Lower bounds from smaller clusters, for charges (+4, +1, −2, −3) of masses (2, 1, 1, 1)

Four point charges move in continuous three-dimensional space, with H = Σ pᵢ²/2mᵢ + Σᵢ<ⱼ qᵢqⱼ/rᵢⱼ and ħ = 1. Particles 1 to 4 have charges +4, +1, −2, −3 and masses 2, 1, 1, 1. E is the bottom of the spectrum, at zero total momentum. Labels such as 13 name groups of particles. Bound E by splitting H.

Bounds are rounded outwards (lower ones down, upper ones up). Gaps, and percentages of them, come from the printed numbers.

If H is split into pieces, E is at least the sum of their ground energies. An attraction −g/r with kinetic energy νk²/2, where the momentum k is conjugate to the separation, has the ground energy −g²/(2ν). An isolated pair has ν = 1/mᵢ + 1/mⱼ:
attracting pairs | g | ν | energy alone
13 | 8 | 1.5 | −64/3
14 | 12 | 1.5 | −48
23 | 2 | 2 | −1
24 | 3 | 2 | −2.25

Drop the repulsions (12, 34) and divide each particle's kinetic energy equally among its attractions. Rounded down, the pairs get ν₁₃ = ν₁₄ = 0.75; ν₂₃ = ν₂₄ = 1, so E ≥ −½[64/0.75 + 144/0.75 + 4/1 + 9/1] ≥ −145.17. Better, particle 1 gives all to 14; 2 gives 0.4 to 23 and 0.6 to 24; 3 gives all to 13; 4 gives all to 14. Then ν₁₃ = 1; ν₁₄ = 1.5; ν₂₃ = 0.4; ν₂₄ = 0.6, and E ≥ −½[64/1 + 144/1.5 + 4/0.4 + 9/0.6] = −92.50.

At zero total momentum p₁ can be eliminated, and any combination Σcₙpₙ with cⱼ − cᵢ = 1 (and c₁ = 0) is conjugate to the separation of i and j. A semidefinite program picks
k₁₃ = 0.309p₂ + p₃ + 0.117p₄, ν₁₃ = 1.388
k₁₄ = 0.356p₂ + 0.235p₃ + p₄, ν₁₄ = 1.47
k₂₃ = −0.802p₂ + 0.198p₃ − 0.017p₄, ν₂₃ = 0.648
k₂₄ = −0.901p₂ − 0.059p₃ + 0.099p₄, ν₂₄ = 0.938
To three decimals, Σνk² is 1.497p₂² + 1.498p₃² + 1.498p₄² + 0.998p₂·p₃ + 0.997p₂·p₄ + p₃·p₄, and twice the kinetic energy is 1.5p₂² + 1.5p₃² + 1.5p₄² + p₂·p₃ + p₂·p₄ + p₃·p₄. Unrounded, the latter minus the former is positive semidefinite. So E ≥ −½[64/1.388 + 144/1.47 + 4/0.648 + 9/0.938] ≥ −79.92.

A triple can also keep part of a repulsion. Each takes a positive part of the kinetic form, which fixes its three ν (rounded here, with their shares of the isolated values; the rest of each is spent in triples that lack that pair). Its energy is at least inf (hφ)/φ for its Hamiltonian h and any φ > 0 (Barta). Here log φ is a polynomial of 255 terms in compactified distances, and Bernstein expansions verify the infimum. With optimized shares:
134: potential −7.36/r₁₃ − 9.84/r₁₄ + 6/r₃₄, with ν₁₃ = 1.269 (85%), ν₁₄ = 1.224 (82%), ν₃₄ = 1.535 (77%). Its pair 14 alone would have −39.55, and the triple is above −41.332.
123: potential −0.64/r₁₃ − 2/r₂₃ + 1.04/r₁₂, with ν₁₃ = 0.2284 (15%), ν₂₃ = 1.4398 (72%), ν₁₂ = 0.8108 (54%). Its pair 23 alone would have −1.389, and the triple is above −1.400.
124: potential −2.16/r₁₄ − 3/r₂₄ + 2.96/r₁₂, with ν₁₄ = 0.2758 (18%), ν₂₄ = 0.6321 (32%), ν₁₂ = 0.2241 (15%). Its pair 14 alone would have −8.458, and the triple is above −8.507.
No attraction goes to 234. So E ≥ −41.332 − 1.400 − 8.507 ≥ −51.24.

From above, 200 correlated Gaussians give E ≤ −50.79, in ball arithmetic. Relative to that energy:
pieces | E ≥ | gap | seconds
pairs, equal shares | −145.17 | 186% | –
pairs, tuned shares | −92.50 | 82% | –
pairs, mixed momenta | −79.92 | 57% | 0.03
triples | −51.24 | 0.89% | 69
Thus −51.24 ≤ E ≤ −50.79, from the row for triples. Triples close 98% of the gap that pairs leave.

The rest is uncertified. The triples' own trial energies add up to −51.03, so up to about 47% of their gap comes from bounding them, and the rest from the splitting. With the repulsions dropped, the best triples would give about −79.2. In the Gaussian state the repulsion is 2.76 (12) and 12.6 (34), or 53% of the pairs' gap of 29.13. Each triple's mean in that state exceeds its bound. The last column is the loss, relative to |E|, of the best splitting without that triple and its copies.
triple | mean | excess, over all copies | loss without it
134 | −41.147 | 0.185 | 40%
123 | −1.284 | 0.116 | 1.8%
124 | −8.365 | 0.142 | 6.3%

The relaxations' optimal ⟨1/r⟩, beside the Gaussian state's:
pairs | coupling | pairs' optimum | triples' optimum | Gaussians
12 | +4 | dropped | 0.77 | 0.690
13 | −8 | 5.76 | 2.6 | 2.53
14 | −12 | 8.16 | 7.7 | 7.76
23 | −2 | 3.09 | 0.96 | 0.744
24 | −3 | 3.20 | 0.84 | 0.693
34 | +6 | dropped | 2.1 | 2.10